Relaxation rate of a kinetically constrained spin chain

In equilibrium the sites of an infinite chain independently hold 0 or 1, with probabilities 1/2 and 1/2. Site i is redrawn at rate 1 in the surroundings ·11 and at rate 3 in the surroundings ·00, ·01 (the dot is site i), and is frozen otherwise. Bound the generator's gap Δ.

All bounds are rounded outwards (lower ones down, upper ones up). The percentage width comes from the printed bounds, as does the percentage after “at least”, which is rounded down.

Minus the generator is H = Σhᵢ, where hᵢ = g(1 − average over site i), and the rate g depends on the context, which is written with a dot for that site. A site with 11 on its right is always mobile, so that string can spread to free any site, and only constants are invariant.

On 2 free sites (in parentheses) between fixed ones, the nonzero blocks of H are
(00,01,10,11)00 (and 1 more with this spectrum): [[6,−3,−3,0], [−3,3,0,0], [−3,0,6,−3], [0,0,−3,3]]/2, characteristic polynomial x(x − 3)(2x² − 12x + 9), eigenvalues 0, (6 − 3√2)/2, 3, (6 + 3√2)/2
(00,10)10: [[3,−3], [−3,3]]/2, eigenvalues 0, 3
(00,01,10,11)11: [[4,−1,−3,0], [−1,2,0,−1], [−3,0,4,−1], [0,−1,−1,2]]/2, characteristic polynomial x(x − 1)(x² − 5x + 5), eigenvalues 0, 1, (5 − √5)/2, (5 + √5)/2
(01,11)10: [[1,−1], [−1,1]]/2, eigenvalues 0, 1

On 3 free sites, the slowest blocks of H are
(000,001,010,011,100,101,110,111)00 (and 1 more with this spectrum): [[9,−3,−3,0,−3,0,0,0], [−3,6,0,0,0,−3,0,0], [−3,0,6,−3,0,0,0,0], [0,0,−3,4,0,0,0,−1], [−3,0,0,0,9,−3,−3,0], [0,−3,0,0,−3,6,0,0], [0,0,0,0,−3,0,6,−3], [0,0,0,−1,0,0,−3,4]]/2, characteristic polynomial x(x − 3)(2x² − 12x + 9)(8x⁴ − 128x³ + 684x² − 1404x + 837), eigenvalues 0, (6 − 3√2)/2, 0.992, 3, 3.28, …
(000,010,100,110)10: [[6,−3,−3,0], [−3,3,0,0], [−3,0,6,−3], [0,0,−3,3]]/2, characteristic polynomial x(x − 3)(2x² − 12x + 9), eigenvalues 0, (6 − 3√2)/2, 3, (6 + 3√2)/2
(000,001,010,011,100,101,110,111)11: [[7,−1,−3,0,−3,0,0,0], [−1,5,0,−1,0,−3,0,0], [−3,0,4,−1,0,0,0,0], [0,−1,−1,3,0,0,0,−1], [−3,0,0,0,7,−1,−3,0], [0,−3,0,0,−1,5,0,−1], [0,0,0,0,−3,0,4,−1], [0,0,0,−1,0,−1,−1,3]]/2, characteristic polynomial x(x − 1)(x² − 5x + 5)(4x⁴ − 52x³ + 228x² − 390x + 215), eigenvalues 0, 1, 1.07, (5 − √5)/2, 2.18, …

A short certificate, checked exactly, is M = 0.43{h₁,h₂} + 0.32{h₂,h₃} + 0.25{h₃,h₄} + 0.25{h₁,h₃} + 0.75{h₂,h₄} + {h₁,h₄} + ΣᵢΣ_P aᵢ(P) g(P) Pᵢ ≥ 0, where h = Σg(P) P, with one projector P for each context:
context | g | a₁, a₂, a₃, a₄ | g − Σa
·00 | 3 | 0.55, 0.6, 0.88, 0.33 | 0.64
·01 | 3 | 0, 1.2, 0.8, 0.36 | 0.64
·11 | 1 | 0.5, −0.17, 0.01, 0.02 | 0.64
The anticommutators have total weight 1 at each distance up to 3, as in H², and farther terms commute and have products ≥ 0. So the translates of M add up to at most H² − 0.64H, and Δ ≥ 0.64.

Upper bounds. A test function Σₓe^(ikx)uₓ gives Δ ≤ f/S, its Dirichlet form over its variance, per site. Below, [w] is 1 where the string w occurs and 0 elsewhere. For u = [01] at k = π, f sums probability × rate × |change|² over one direction of each move that contributes: 0(1→0)0 1/8 × 3/2 × 1; 0(1→0)11 1/16 × 1/2 × 4; 1(1→0)11 1/16 × 1/2 × 1. S is the Fourier sum of the covariances at all distances. The best few distinct bounds from each length of string, with k the best multiple of π/2 or π/3 for each u:
u | mean | covariance at distance 0, 1, … | k | S | f | Δ ≤
[0] | 1/2 | 1/4 | 0 | 1/4 | 7/16 | 7/4
[00] | 1/4 | 3/16, 1/16 | 0 | 5/16 | 31/32 | 31/10
[01] | 1/4 | 3/16, −1/16 | π | 5/16 | 11/32 | 11/10
[011] | 1/8 | 7/64, −1/64, −1/64 | π/2 | 9/64 | 15/64 | 5/3
[111] | 1/8 | 7/64, 3/64, 1/64 | 0 | 15/64 | 21/64 | 7/5
[1111] | 1/16 | 15/256, 7/256, 3/256, 1/256 | 0 | 37/256 | 1/4 | 64/37
[11111] | 1/32 | 31/1024, 15/1024, 7/1024, 3/1024, … | 0 | 83/1024 | 87/512 | 174/83
[111111] | 1/64 | 63/4096, 31/4096, 15/4096, 7/4096, … | 0 | 177/4096 | 221/2048 | 442/177
Optimizing u on 2, 3, 7, 9 sites (2, 4, 64, 256 parameters, 0.6 s) gives Δ ≤ 1.100, 1.052, 1.03255, 1.03255.

Lower bounds. Let εₘ be the least nonzero level of m consecutive terms with the worst fixed boundary. Terms more than 2 apart commute, so their products are ≥ 0, and ‖h‖ ≤ 3. Squaring the block and adding its translates, as Knabe did, then gives Δ ≥ (mεₘ − 2² × 3)/(m − 2), which no length below makes positive. More flexibly, a semidefinite program makes Σᵢⱼhᵢhⱼ/(m − |i − j|) − γΣhᵢ/m + Y⊗1 − 1⊗Y ≥ 0 on the block, where Y acts on the excited states of m − 1 terms, within each class of strings that they connect. Over all translates Y cancels and only distant products are missing, so H² ≥ γH and Δ ≥ γ.
m | largest matrix | εₘ ≥ | that boundary | unknowns in Y | γ | seconds
3 | 8 | 0.8786 | …00 | 20 | 0.821 | 0.04
4 | 16 | 0.8786 | …00 | 96 | 1.022 | 0.05
5 | 32 | 0.8786 | …00 | 416 | 1.03188 | 0.1
6 | 64 | 0.8786 | …00 | 1728 | 1.03250 | 2
7 | 128 | 0.8786 | …00 | – | not run | 0.04
8 | 256 | 0.8786 | …00 | – | not run | 0.2

What mattered at m = 6. Each version of that inequality is limited by a worst block state (uncertified), whose products at distance 0, 1, … add up to about the best γ, in units of its energy. With Y = 0 it has ≈0, ≈0, ≈0, 17, 50, 33% of its energy on successive terms (averaged over degenerate states), whereas Y forces equal shares.
version | % of its energy in the leading contexts | products by distance | γ
Y = 0 | ·00: 67, ·01: 33 | 3.000, −2.546, ≈0, ≈0, ≈0, ≈0 | 0.454
no products beyond distance 2 | ·00: 48, ·11: 32, ·01: 20 | 2.355, −1.360, −0.016 | 0.979
full | ·00: 41, ·11: 39, ·01: 20 | 2.227, −1.222, 0.004, 0.022, 0.002, 0.0002 | 1.03250

So 1.03250 ≤ Δ ≤ 1.03255, a width of 0.0048% of the upper bound. The level ε₈ ≤ 0.8787, with ≈0, ≈0, ≈0, ≈0, ≈0, 17, 50, 33% of its energy on successive terms (averaged over its degenerate states), lies at least 14% below Δ: the ends put it inside the bulk gap.